Do the charges −1, −1.1 and 3/2 bind at masses 1, 1/4 and 1?

In the 3D continuum (ħ = 1), three particles with masses 1, 1/4 and 1 and charges −1, −1.1 and 3/2 have
H = p₁²/2 + 2p₂² + p₃²/2 + 1.1/r₁₂ − 3/(2r₁₃) − 1.65/r₂₃.
E is the bottom of the spectrum at zero total momentum, with no exchange symmetry imposed.

Final and intermediate bounds are rounded outwards (lower ones down, upper ones up), with their coefficients rounded in the safe direction. Percentages come from the printed numbers.

1. The threshold. The atom 13 has reduced mass 1/2 and energy −9/16 and the atom 23 has reduced mass 0.2 and energy −0.27225, so binding means E < −9/16. Far away, particle 2 feels −0.55/r, which guarantees some binding but not how much.

2. One exponential. Any state's mean energy bounds E from above. Put r₁₂ = x + y, r₁₃ = x + z, r₂₃ = y + z, with volume r₁₂r₁₃r₂₃ dx dy dz. For the weight exp(−αx − βy − γz), let Π = αβγ. In units of 1/Π³, the overlap (the integral of 1) is 2(α + β + γ)(αβ + αγ + βγ) − 4Π, and the integral of 1/r₁₂ is 2α²β² + (α + β + γ)Π. By parts, ψ = e^(−F) has ⟨p²⟩ = ⟨∇²F⟩/2. Between two exponentials with exponents a, b and a′, b′ at a particle, its p² gives (a + b)(a′ + b′) − (ab′ + a′b)(1 − cos θ), with θ the angle there, and the integral of 1 − cos θ₁ is 4α²(β + γ). Take ψ = exp(−3r₁₃ − r₂₃/2).
ψ² has (α, β, γ) = (6, 1, 7), Π = 42 and overlap 2·14·55 − 4·42 = 1372. 1/r₁₂ gives 2·6² + 588 = 660, 1/r₁₃ gives 2·42² + 588 = 4116 and 1/r₂₃ gives 2·7² + 588 = 686.
Then p₁² gives 3·4116 = 12348, p₂² gives (1/2)·686 = 343 and p₃² gives 3·4116 + (1/2)·686 = 12691. The kinetic energy is (1/2)·12348 + 2·343 + (1/2)·12691 = 26411/2 and the net attraction is −1.1·660 + (3/2)·4116 + 1.65·686 = 6579.9.
Multiplying the exponents by λ gives ⟨H⟩ ≤ 9.625λ² − 4.79584λ. At λ ≈ 0.2491, E ≤ −4.79584²/(4·9.625) ≤ −0.59740. That is 6.2% below −9/16.

3. Two exponentials. Take ψ = φ + χ/2, with φ = exp(−r₁₂ − 11r₁₃ − r₂₃) and χ = exp(3r₁₂ − 10r₁₃ − 8r₂₃).
φ² has (α, β, γ) = (24, 4, 24), Π = 2304 and overlap 2·52·768 − 4·2304 = 70656. 1/r₁₂ gives 2·96² + 119808 = 138240, 1/r₁₃ gives 2·576² + 119808 = 783360 and 1/r₂₃ gives 2·96² + 119808 = 138240.
Then p₁² gives 138240 + 11·783360 = 8755200, p₂² gives 138240 + 138240 = 276480 and p₃² gives 11·783360 + 138240 = 8755200. The kinetic energy is (1/2)·8755200 + 2·276480 + (1/2)·8755200 = 9308160 and the net attraction is −1.1·138240 + (3/2)·783360 + 1.65·138240 = 1251072.
φχ has (α, β, γ) = (19, 7, 30), Π = 3990 and overlap 2·56·913 − 4·3990 = 86296. 1/r₁₂ gives 2·133² + 223440 = 258818, 1/r₁₃ gives 2·570² + 223440 = 873240 and 1/r₂₃ gives 2·210² + 223440 = 311640. The three 1 − cos θ give 53428, 9604 and 93600.
Then p₁² gives 84·86296 + 23·53428 = 8477708, p₂² gives 10·86296 − 5·9604 = 814940 and p₃² gives 216·86296 − 98·93600 = 9467136. The kinetic energy is (1/2)·8477708 + 2·814940 + (1/2)·9467136 = 10602302 and the net attraction is −1.1·258818 + (3/2)·873240 + 1.65·311640 = 1539366.2.
χ² has (α, β, γ) = (14, 10, 36), Π = 5040 and overlap 2·60·1004 − 4·5040 = 100320. 1/r₁₂ gives 2·140² + 302400 = 341600, 1/r₁₃ gives 2·504² + 302400 = 810432 and 1/r₂₃ gives 2·360² + 302400 = 561600.
Then p₁² gives −3·341600 + 10·810432 = 7079520, p₂² gives −3·341600 + 8·561600 = 3468000 and p₃² gives 10·810432 + 8·561600 = 12597120. The kinetic energy is (1/2)·7079520 + 2·3468000 + (1/2)·12597120 = 16774320 and the net attraction is −1.1·341600 + (3/2)·810432 + 1.65·561600 = 1766528.
Relative to φ², the other two have the weights (384/665)³ ≈ 0.1925434 and (1/4)·(16/35)³ ≈ 0.02388338. The sums are about 89667.7 for the norm, 11750200 for the kinetic energy and 1589660 for the attraction.
Multiplying the exponents by λ gives ⟨H⟩ ≤ 131.042λ² − 17.7283λ. At λ ≈ 0.06764, E ≤ −17.7283²/(4·131.042) ≤ −0.59960.

Result: E ≤ −0.59960. The system is bound by at least 0.59960 − 9/16 = 0.0371, or about 6.6% of the atom's binding energy. A large basis gives −0.60203 (uncertified), so the proof finds about 94% of the binding.
Step 3's state has ⟨1/r₁₂⟩ ≤ 0.149, ⟨1/r₁₃⟩ ≈ 0.732 and ⟨1/r₂₃⟩ ≈ 0.160. So it stays below −9/16 while the coefficient of 1/r₁₂ is under 1.1 + 0.0371/0.149 ≥ 1.34.

Second case. Three particles with masses 1, 1/4 and 1 and charges −1, −1.2 and 3/2 have
H = p₁²/2 + 2p₂² + p₃²/2 + 1.2/r₁₂ − 3/(2r₁₃) − 1.8/r₂₃.

1. The threshold. The atom 13 has reduced mass 1/2 and energy −9/16 and the atom 23 has reduced mass 0.2 and energy −0.324, so binding means E < −9/16. Far away, particle 2 feels −0.6/r, which guarantees some binding but not how much.

2. One exponential. Take ψ = exp(−5r₁₃/2 − r₂₃/2).
ψ² has (α, β, γ) = (5, 1, 6), Π = 30 and overlap 2·12·41 − 4·30 = 864. 1/r₁₂ gives 2·5² + 360 = 410, 1/r₁₃ gives 2·30² + 360 = 2160 and 1/r₂₃ gives 2·6² + 360 = 432.
Then p₁² gives (5/2)·2160 = 5400, p₂² gives (1/2)·432 = 216 and p₃² gives (5/2)·2160 + (1/2)·432 = 5616. The kinetic energy is (1/2)·5400 + 2·216 + (1/2)·5616 = 5940 and the net attraction is −1.2·410 + (3/2)·2160 + 1.8·432 = 3525.6.
Multiplying the exponents by λ gives ⟨H⟩ ≤ 6.875λ² − 4.08055λ. At λ ≈ 0.2968, E ≤ −4.08055²/(4·6.875) ≤ −0.60548. That is 7.6% below −9/16.

3. Two exponentials. Take ψ = φ + χ/2, with φ = exp(−r₁₂ − 11r₁₃ − r₂₃) and χ = exp(2r₁₂ − 9r₁₃ − 7r₂₃).
φ² has (α, β, γ) = (24, 4, 24), Π = 2304 and overlap 2·52·768 − 4·2304 = 70656. 1/r₁₂ gives 2·96² + 119808 = 138240, 1/r₁₃ gives 2·576² + 119808 = 783360 and 1/r₂₃ gives 2·96² + 119808 = 138240.
Then p₁² gives 138240 + 11·783360 = 8755200, p₂² gives 138240 + 138240 = 276480 and p₃² gives 11·783360 + 138240 = 8755200. The kinetic energy is (1/2)·8755200 + 2·276480 + (1/2)·8755200 = 9308160 and the net attraction is −1.2·138240 + (3/2)·783360 + 1.8·138240 = 1257984.
φχ has (α, β, γ) = (19, 7, 28), Π = 3724 and overlap 2·54·861 − 4·3724 = 78092. 1/r₁₂ gives 2·133² + 201096 = 236474, 1/r₁₃ gives 2·532² + 201096 = 767144 and 1/r₂₃ gives 2·196² + 201096 = 277928. The three 1 − cos θ give 50540, 9212 and 81536.
Then p₁² gives 84·78092 + 13·50540 = 7216748, p₂² gives 10·78092 − 5·9212 = 734860 and p₃² gives 192·78092 − 86·81536 = 7981568. The kinetic energy is (1/2)·7216748 + 2·734860 + (1/2)·7981568 = 9068878 and the net attraction is −1.2·236474 + (3/2)·767144 + 1.8·277928 = 1367217.6.
χ² has (α, β, γ) = (14, 10, 32), Π = 4480 and overlap 2·56·908 − 4·4480 = 83776. 1/r₁₂ gives 2·140² + 250880 = 290080, 1/r₁₃ gives 2·448² + 250880 = 652288 and 1/r₂₃ gives 2·320² + 250880 = 455680.
Then p₁² gives −2·290080 + 9·652288 = 5290432, p₂² gives −2·290080 + 7·455680 = 2609600 and p₃² gives 9·652288 + 7·455680 = 9060352. The kinetic energy is (1/2)·5290432 + 2·2609600 + (1/2)·9060352 = 12394592 and the net attraction is −1.2·290080 + (3/2)·652288 + 1.8·455680 = 1450560.
Relative to φ², the other two have the weights (576/931)³ ≈ 0.2368200 and (1/4)·(18/35)³ ≈ 0.03400583. The sums are about 91998.62 for the norm, 11877340 for the kinetic energy and 1631096 for the attraction.
Multiplying the exponents by λ gives ⟨H⟩ ≤ 129.104λ² − 17.7295λ. At λ ≈ 0.06866, E ≤ −17.7295²/(4·129.104) ≤ −0.60868.

Result: E ≤ −0.60868. The system is bound by at least 0.60868 − 9/16 = 0.04618, or about 8.2% of the atom's binding energy. A large basis gives −0.61157 (uncertified), so the proof finds about 94% of the binding.
Step 3's state has ⟨1/r₁₂⟩ ≤ 0.153, ⟨1/r₁₃⟩ ≈ 0.737 and ⟨1/r₂₃⟩ ≈ 0.164. So it stays below −9/16 while the coefficient of 1/r₁₂ is under 1.2 + 0.04618/0.153 ≥ 1.50.